Casimir bounds for a Heisenberg magnet in a field on an open chain of five sites

Site i has spin sᵢ and spin vector Sᵢ (ħ = 1). Enclose the lowest eigenvalue E₀ of
  (a) H = S₁·S₂ + S₂·S₃ + S₃·S₄ + S₄·S₅ − (7/2)Σᵢ Sᵢᶻ, with all spins 3/2
  (b) H = S₁·S₂ + 3S₂·S₃ + 3S₃·S₄ + S₄·S₅ − (5/2)Σᵢ Sᵢᶻ, with all spins 1/2

Bounds are rounded outwards (lower ones down, upper ones up). Percentages come from the rounded numbers as printed.

(a) Giving each term its own lowest eigenvalue, E₀ ≥ −165/4. Larger blocks can do better, and the addition of angular momenta solves some of them.

Two groups of sites whose spins add up to p and q have, at total spin S, a scalar product of at least [S(S+1) − p(p+1) − q(q+1)]/2. When a block's field μ equals one of its allowed values of S, S(S+1)/2 − μS is least there. Allowing single bonds to take shares of the field, write H as the sum of the left sides in
  (3/2)(−S₁ᶻ) ≥ −9/4
  (1/2)(−S₃ᶻ) ≥ −3/4
  (3/2)(−S₅ᶻ) ≥ −9/4
  S₁·S₂ − 2(S₁ + S₂)ᶻ ≥ (6 − 2·(15/4))/2 − 4 = −19/4
  (1/2)[S₂·S₃ − (S₂ + S₃)ᶻ] ≥ (1/2)[(2 − 2·(15/4))/2 − 1] = −15/8
  (1/2)[S₂·S₃ − 2(S₂ + S₃)ᶻ] ≥ (1/2)[(6 − 2·(15/4))/2 − 4] = −19/8
  (1/2)[S₃·S₄ − (S₃ + S₄)ᶻ] ≥ −15/8
  (1/2)[S₃·S₄ − 2(S₃ + S₄)ᶻ] ≥ −19/8
  S₄·S₅ − 2(S₄ + S₅)ᶻ ≥ −19/4
The shared terms add up: −3/2 − 1·2 = −7/2 for S₁ᶻ, S₅ᶻ; −1/2 − 1/2 − (1/2)·2 − 1/2 − (1/2)·2 = −7/2 for S₃ᶻ; −1·2 − 1/2 − (1/2)·2 = −7/2 for S₂ᶻ; 1/2 + 1/2 = 1 for S₂·S₃, S₃·S₄; −1/2 − (1/2)·2 − 1·2 = −7/2 for S₄ᶻ. So E₀ ≥ −93/4 = −23.25.

Allowing stars (a site with some of its neighbours), write H as the sum of the left sides in
  (1/2)(−S₁ᶻ) ≥ −3/4
  (2/3)(−S₅ᶻ) ≥ −1
  (1/2)[S₁·S₂ − 3(S₁ + S₂)ᶻ] ≥ (1/2)[(12 − 2·(15/4))/2 − 9] = −27/8
  (1/2)[S₂·S₃ − (S₂ + S₃)ᶻ] ≥ −15/8
  (2/3)[S₃·S₄ − (S₃ + S₄)ᶻ] ≥ (2/3)[(2 − 2·(15/4))/2 − 1] = −5/2
  (2/3)[S₄·S₅ − 3(S₄ + S₅)ᶻ] ≥ (2/3)[(12 − 2·(15/4))/2 − 9] = −9/2
  (1/4)[S₂·(S₁ + S₃) − (5/2)(S₁ + S₂ + S₃)ᶻ] ≥ (1/4)[(35/4 − 15/4 − 12)/2 − 25/4] = −39/16
  (1/4)[S₂·(S₁ + S₃) − (7/2)(S₁ + S₂ + S₃)ᶻ] ≥ (1/4)[(63/4 − 15/4 − 12)/2 − 49/4] = −49/16
  (1/3)[S₄·(S₃ + S₅) − (5/2)(S₃ + S₄ + S₅)ᶻ] ≥ (1/3)[(35/4 − 15/4 − 12)/2 − 25/4] = −13/4
Here −1/2 − (1/2)·3 − (1/4)·(5/2) − (1/4)·(7/2) = −7/2 for S₁ᶻ; −2/3 − (2/3)·3 − (1/3)·(5/2) = −7/2 for S₅ᶻ, S₄ᶻ; 1/2 + 1/4 + 1/4 = 1 for S₁·S₂, S₂·S₃; −(1/2)·3 − 1/2 − (1/4)·(5/2) − (1/4)·(7/2) = −7/2 for S₂ᶻ; −1/2 − 2/3 − (1/4)·(5/2) − (1/4)·(7/2) − (1/3)·(5/2) = −7/2 for S₃ᶻ; 2/3 + 1/3 = 1 for S₃·S₄, S₄·S₅. So E₀ ≥ −91/4 = −22.75.

For an upper bound, take the state with
  S₁ + S₃ + S₅ (spin 9/2) and S₂ + S₄ (spin 3) coupled to spin 9/2 up, with scalar product −6 and ⟨S₁ᶻ⟩ = ⟨S₃ᶻ⟩ = ⟨S₅ᶻ⟩ = 25/22, ⟨S₂ᶻ⟩ = ⟨S₄ᶻ⟩ = 6/11
In a group of sites at its largest spin p, Sᵢ acts as sᵢ/p times the group's spin, and an inner bond gives sᵢsⱼ. The moments follow from a rule: if spins p and q are coupled to total spin S with Sᶻ = S, the first has the mean z component [S(S+1) + p(p+1) − q(q+1)]/(2S + 2). This gives ⟨H⟩ = −1 − 1 − 1 − 1 − (7/2)·(9/2) = −79/4 = −19.75.

Hence −22.75 ≤ E₀ ≤ −19.75, a gap of 15% of the trial energy's depth below the spectrum's mean (at 0). Numerically (uncertified) E₀ ≈ −20.4165, so the lower bound has 78% of the slack.

(b) Term by term, E₀ ≥ −49/4.

If the spins of two groups of sites add up to p ≥ q, the scalar product of their spin vectors is at least −q(p + 1). Allowing single bonds to take shares of the field, write H as the sum of the left sides in
  (3/2)(−S₁ᶻ) ≥ −3/4
  (1/2)(−S₂ᶻ) ≥ −1/4
  (3/2)(−S₅ᶻ) ≥ −3/4
  S₁·S₂ − (S₁ + S₂)ᶻ ≥ (2 − 2·(3/4))/2 − 1 = −3/4
  2S₂·S₃ ≥ −2·(1/2)·(3/2) = −3/2
  S₂·S₃ − (S₂ + S₃)ᶻ ≥ −3/4
  (3/2)S₃·S₄ ≥ −(3/2)·(1/2)·(3/2) = −9/8
  (3/2)[S₃·S₄ − (S₃ + S₄)ᶻ] ≥ (3/2)[(2 − 2·(3/4))/2 − 1] = −9/8
  S₄·S₅ − (S₄ + S₅)ᶻ ≥ −3/4
Here −3/2 − 1 = −5/2 for S₁ᶻ, S₅ᶻ, S₄ᶻ; −1/2 − 1 − 1 = −5/2 for S₂ᶻ; 2 + 1 = 3 for S₂·S₃; −1 − 3/2 = −5/2 for S₃ᶻ; 3/2 + 3/2 = 3 for S₃·S₄. So E₀ ≥ −31/4 = −7.75.

Allowing stars, write H as the sum of the left sides in
  (3/2)(−S₁ᶻ) ≥ −3/4
  (3/2)(−S₅ᶻ) ≥ −3/4
  S₁·S₂ − (S₁ + S₂)ᶻ ≥ −3/4
  S₂·S₃ − (S₂ + S₃)ᶻ ≥ −3/4
  S₃·S₄ − (S₃ + S₄)ᶻ ≥ −3/4
  S₄·S₅ − (S₄ + S₅)ᶻ ≥ −3/4
  (5/3)S₃·(S₂ + S₄) ≥ −(5/3)·(1/2)·2 = −5/3
  (1/3)[S₃·(S₂ + S₄) − (3/2)(S₂ + S₃ + S₄)ᶻ] ≥ (1/3)[(15/4 − 3/4 − 2)/2 − 9/4] = −7/12
Here −3/2 − 1 = −5/2 for S₁ᶻ, S₅ᶻ; −1 − 1 − (1/3)·(3/2) = −5/2 for S₂ᶻ, S₃ᶻ, S₄ᶻ; 1 + 5/3 + 1/3 = 3 for S₂·S₃, S₃·S₄. So E₀ ≥ −27/4 = −6.75.

For an upper bound, take the state with
  S₃ and S₂ + S₄ (spin 1) coupled to spin 1/2 up, with scalar product −1 and ⟨S₂ᶻ⟩ = ⟨S₄ᶻ⟩ = 1/3, ⟨S₃ᶻ⟩ = −1/6
  S₁ᶻ = S₅ᶻ = 1/2
A bond between separate factors of the state gives ⟨Sᵢᶻ⟩⟨Sⱼᶻ⟩. This gives ⟨H⟩ = (1/2)·(1/3) + 3·(−1/2) + 3·(−1/2) + (1/3)·(1/2) − (5/2)·(3/2) = −77/12 ≤ −6.4166.

Hence −6.75 ≤ E₀ ≤ −6.4166, a gap of 5.2% of the trial energy's depth below the spectrum's mean (at 0). Numerically E₀ ≈ −6.4526, so the lower bound has 89% of the slack.